Necessary and sufficient conditions for the finite-range well r²(1 − r⁶) to bind

In the continuum in three dimensions, H = −∇² − g v(r) (ħ = 1, mass ½), with v(r) = r²(1 − r⁶) for r < 1 and v = 0 beyond. For angular momenta ℓ = 0, 1, 2, 3, 5, 6 and 10, bound the coupling at which the first bound state appears.

Bounds and their coefficients are rounded outwards (lower bounds down, sufficient couplings up). The table of lower bounds and the errors come from the printed numbers.

With t = ln r and λ = ℓ + ½, a sector binds exactly when some w(t), which stands for √r times the radial function, has ∫(w′² + λ²w²) dt < g∫q w² dt, where q = r²v. Hölder's inequality and the sharp Sobolev inequality on the line then require g^p I(p) ≥ C(2λ)^(2p−1), with I(p) = ∫q^p dt and C = p^p Γ(p)²/((p − 1)^(p−1) Γ(2p)) (Glaser–Martin–Grosse–Thirring). p = 1 is Bargmann's condition.

I(1) = ∫₀¹ [r³ − r⁹] dr = 1/4 − 1/10 = 3/20 = 0.15, so g ≥ 40λ/3
I(5/4) ≈ 0.0985544, so g ≥ 16.459λ^(6/5)
I(3/2) ≈ 0.0666667, so g ≥ 15.532λ^(4/3)
I(2) = ∫₀¹ [r⁷ − 2r¹³ + r¹⁹] dr = 1/8 − 1/7 + 1/20 = 9/280 ≈ 0.0321429, so g ≥ 12.881λ^(3/2)
I(3) = ∫₀¹ [r¹¹ − 3r¹⁷ + 3r²³ − r²⁹] dr = 1/12 − 1/6 + 1/8 − 1/30 = 1/120 ≈ 0.00833333, so g ≥ 9.5244λ^(5/3)
I(4) = ∫₀¹ [r¹⁵ − 4r²¹ + 6r²⁷ − 4r³³ + r³⁹] dr = 1/16 − 2/11 + 3/14 − 2/17 + 1/40 = 243/104720 ≈ 0.00232047, so g ≥ 7.8179λ^(7/4)
I(6) = ∫₀¹ [r²³ − 6r²⁹ + 15r³⁵ − 20r⁴¹ + 15r⁴⁷ − 6r⁵³ + r⁵⁹] dr = 1/24 − 1/5 + 5/12 − 10/21 + 5/16 − 1/9 + 1/60 = 1/5040 ≈ 0.000198413, so g ≥ 6.1778λ^(11/6)
p → ∞ is Hardy's bound. q peaks at r ≈ 0.858, where dq/dr = 4r³ − 10r⁹ vanishes, and q ≤ 0.32574 gives g ≥ 3.0699λ².

The resulting lower bounds on g are:
ℓ | p = 1 | 5/4 | 3/2 | 2 | 3 | 4 | 6 | ∞
0 | 6.66 | 7.16 | 6.16 | 4.55 | 2.99 | 2.32 | 1.73 | 0.767
1 | 20.0 | 26.7 | 26.6 | 23.6 | 18.7 | 15.8 | 12.9 | 6.90
2 | 33.3 | 49.4 | 52.7 | 50.9 | 43.8 | 38.8 | 33.1 | 19.1
3 | 46.6 | 74.0 | 82.5 | 84.3 | 76.8 | 70.0 | 61.4 | 37.6
5 | 73.3 | 127 | 150 | 166.1 | 163.2 | 154 | 140 | 92.8
6 | 86.6 | 155 | 188 | 213 | 215.6 | 206 | 191 | 129
10 | 140 | 276 | 357 | 438 | 479 | 478 | 460 | 338

Martin's s-wave condition is g² ∫v dr ∫r²v dr ≥ 1. Here ∫v dr = 1/3 − 1/9 = 2/9 ≈ 0.222222 and ∫r²v dr = 1/5 − 1/11 = 6/55 ≈ 0.109091, so g ≥ 6.42.

Any trial w gives a sufficient coupling, the left side's integral over the right's. Calogero's has a kink at r = R, and the Sobolev optimizers are smooth.
ℓ = 0: √min(r/R, R/r) with R = 0.77 gives 1/0.12572, or 7.96. √sech(ln(r/0.72)) gives (3π/8)/0.145385, or 8.11.
ℓ = 1: min(r/R, R/r)^(3/2) with R = 0.79 gives 3/0.094990, or 31.6. √sech(3 ln(r/0.75)) gives (9π/8)/0.125570, or 28.15.
ℓ = 2: min(r/R, R/r)^(5/2) with R = 0.8 gives 5/0.076212, or 65.7. √sech(5 ln(r/0.78)) gives (15π/8)/0.106897, or 55.11.
ℓ = 3: min(r/R, R/r)^(7/2) with R = 0.81 gives 7/0.063484, or 110.3. sech(7 ln(r/0.78)/2) gives (28/3)/0.105206, or 88.72.
ℓ = 5: min(r/R, R/r)^(11/2) with R = 0.82 gives 11/0.047343, or 233. sech(11 ln(r/0.8)/2) gives (44/3)/0.0841857, or 174.3.
ℓ = 6: min(r/R, R/r)^(13/2) with R = 0.82 gives 13/0.041880, or 311. sech(13 ln(r/0.81)/2) gives (52/3)/0.0761268, or 227.7.
ℓ = 10: min(r/R, R/r)^(21/2) with R = 0.84 gives 21/0.028484, or 738. sech²(21 ln(r/0.81)/4) gives (168/5)/0.0679265, or 494.7.

A validated node count gives the true thresholds, and relative errors are measured from the middle of its interval. The table has them for the better upper bound and for the best finite p above. Its last columns share out the latter's loss, unless that is negligible, between the two inequalities, in the true state (uncertified).
ℓ | between | upper bound's error | p | its error | Hölder's share | Sobolev's
0 | 7.572 and 7.573 | 5.1% | 5/4 | 5.4% | 82% | 18%
1 | 27.866 and 27.867 | 1.0% | 5/4 | 4.2% | 79% | 21%
2 | 54.670 and 54.671 | 0.80% | 3/2 | 3.6% | 83% | 17%
3 | 87.771 and 87.772 | 1.1% | 2 | 4.0% | 82% | 18%
5 | 172.48 and 172.49 | 1.1% | 2 | 3.7% | 79% | 21%
6 | 224.01 and 224.02 | 1.6% | 3 | 3.8% | 74% | 26%
10 | 490.94 and 490.95 | 0.76% | 3 | 2.4% | 77% | 23%